SU(4) electrons at fillings 2/5, 3/5 and 4/3 of the n = 1 Landau level, in a square quantum well

Electrons with four degenerate flavours on the infinite plane are confined to the n = 1 Landau level, with ν particles per flux quantum. Lengths are in magnetic lengths ℓ, and energies in e²/ℓ. The heights z and z′ are averaged over the lowest subband of a well of width 2, with density ∝ sin²(πz/2). The pair potential is v(r) = ⟨1/√(r² + (z − z′)²)⟩, with transform v̂(k) = (2π/k)⟨exp(−k|z − z′|)⟩. The level's form factor is F = 1 − (1/2)x, with x = k². We bound ε, the least interaction energy per particle less the uniform mean field, over all flavour states, in this projected model.

Bounds are rounded outwards: lower ones and their terms down, and upper ones (the trial states' energies) up. Gaps and percentages come from the printed numbers.

The guiding centres Rⱼ have a structure factor s = ⟨|Σⱼ exp(ik·Rⱼ)|²⟩/N ≥ 0, averaged over angles and without the mean density's peak. Write x = k² and [f] = ∫s f exp(−x/2) dx. A particle has on average aₘ = 2ν − 2(−1)ᵐ + [Lₘ] ≥ 0 partners of relative angular momentum m, with Laguerre's Lₘ(x). Swapping a pair's flavours gives −(−1)ᵐ, so the SU(4) generators' structure factor, also nonnegative, has moments [Lₘ]′ = 15/2 − (5/4)aₘ for even m and −15/2 + (3/4)aₘ for odd m. With U = (1 − (1/2)x)² v̂/(4π), ε = ε₀ + [U]/2, where ε₀ = −½∫U exp(−x/2) dx = −0.34602, rounded down. Since s ≥ 0, any W ≤ U has [W] ≤ [U], and any Y ≥ 0 has [Y] ≥ 0. A certificate is a W whose moment the constraints bound from below. Interval arithmetic proves each inequality for all x > 0.

ν = 2/5.
W = 0.043675L₀ + 0.0417L₂ + 0.0082L₃ = 0.093575 − 0.108x + 0.0663x²/2 − 0.0082x³/6 ≤ U
Y = 0.0001L₀ ≥ 0

x | 0.5 | 1 | 2.2 | 4 | 9.1 | 15
U | 0.3033 | 0.0862 | 0.0020 | 0.1275 | 0.8275 | 1.804
W | 0.0477 | 0.0174 | 0.0019 | 0.1045 | 0.8260 | 1.320
Y | 0.0001 | 0.0001 | 0.0001 | 0.0001 | 0.0001 | 0.0001

So [W] − [Y]′ = 0.1536 − 0.18715ν + 0.0438a₀ + 0.0417a₂ + 0.0082a₃, and ε ≥ −0.34602 + 0.03937 = −0.30665.

ν = 3/5.
W = 0.039875L₀ + 0.0383L₂ + 0.0059L₃ = 0.084075 − 0.0943x + 0.056x²/2 − 0.0059x³/6 ≤ U
Y = 0.0001L₀ ≥ 0

x | 0.5 | 1 | 2.1 | 4 | 7 | 11.3 | 15
U | 0.3033 | 0.0862 | 0.0005 | 0.1275 | 0.5103 | 1.181 | 1.804
W | 0.0438 | 0.0168 | 0.0004 | 0.0919 | 0.4587 | 1.175 | 1.651
Y | 0.0001 | 0.0001 | 0.0001 | 0.0001 | 0.0001 | 0.0001 | 0.0001

So [W] − [Y]′ = 0.1438 − 0.16815ν + 0.04a₀ + 0.0383a₂ + 0.0059a₃, and ε ≥ −0.34602 + 0.02145 = −0.32457.

ν = 4/3. No short certificate was found that gains much.

Upper bounds come from Hartree–Fock states with full flavours and one partly filled. Uniform occupation f of a flavour gives its particles fε₀.

State | ν = 2/5 | ν = 3/5 | ν = 4/3
uniform occupation | −0.1384 | −0.2076 | −0.2883
stripes | −0.2661 (period 5.1) | −0.2927 (period 5.1) | −0.3231 (period 5.1)
triangular Wigner crystal | −0.2702 | −0.2954 (of holes) | −0.3261
triangular crystal of 2-particle bubbles | −0.2745 | −0.2983 (of holes) | −0.3252
triangular crystal of 3-particle bubbles | −0.2595 | −0.2883 (of holes) | −0.3184

Optimized lower bounds follow, first from the pair constraints up to a given m, and last with one group of them left out.

Constraints | ν = 2/5 | ν = 3/5 | ν = 4/3 | Time
s ≥ 0 alone | −0.3461 | −0.3461 | −0.3461 | –
m ≤ 1 | −0.3461 | −0.3461 | −0.3461 | 0.04 s
m ≤ 3 | −0.3062 | −0.3241 | −0.3461 | 0.06 s
m ≤ 5 | −0.3059 | −0.3241 | −0.3461 | 0.07 s
m ≤ 7 | −0.3057 | −0.3240 | −0.3461 | 0.09 s
m ≤ 11 | −0.3056 | −0.3240 | −0.3461 | 0.1 s
m ≤ 15 | −0.3056 | −0.3240 | −0.3461 | 0.2 s
m ≤ 19 | −0.3056 | −0.3240 | −0.3461 | 0.2 s
m ≤ 18 without aₘ ≥ 0 | −0.3461 | −0.3461 | −0.3461 | –
m ≤ 19 without the flavour channel | −0.3056 | −0.3240 | −0.3461 | –

With gaps relative to the best trial energy:
At ν = 2/5, −0.3056 ≤ ε ≤ −0.2745 (11%); at maximal polarization, the pair constraints of the one partly filled flavour give ε ≥ −0.3054.
At ν = 3/5, −0.3240 ≤ ε ≤ −0.2983 (8.6%); at maximal polarization, the pair constraints of the one partly filled flavour give ε ≥ −0.3190.
At ν = 4/3, −0.3461 ≤ ε ≤ −0.3261 (6.1%); at maximal polarization, the pair constraints of the one partly filled flavour give ε ≥ −0.3342.

The first amplitudes at the relaxations' optima are uncertified, and 0 means under 0.0005. They're left out for ν = 4/3.

m | 0 | 1 | 2 | 3 | 4 | 5 | 6 | 7
pseudopotential Vₘ | 0.525 | 0.397 | 0.383 | 0.303 | 0.258 | 0.229 | 0.208 | 0.192
ν = 2/5: aₘ with pair constraints | 0 | 0.62 | 0 | 0 | 0 | 4.86 | 1.73 | 0
in the best trial state | 0 | 1.14 | 0 | 0.86 | 0 | 1.67 | 0 | 2.07
ν = 3/5: aₘ with pair constraints | 0 | 1.99 | 0 | 0 | 1.82 | 4.30 | 0 | 0
in the best trial state | 0 | 2.09 | 0 | 1.91 | 0 | 2.45 | 0 | 2.71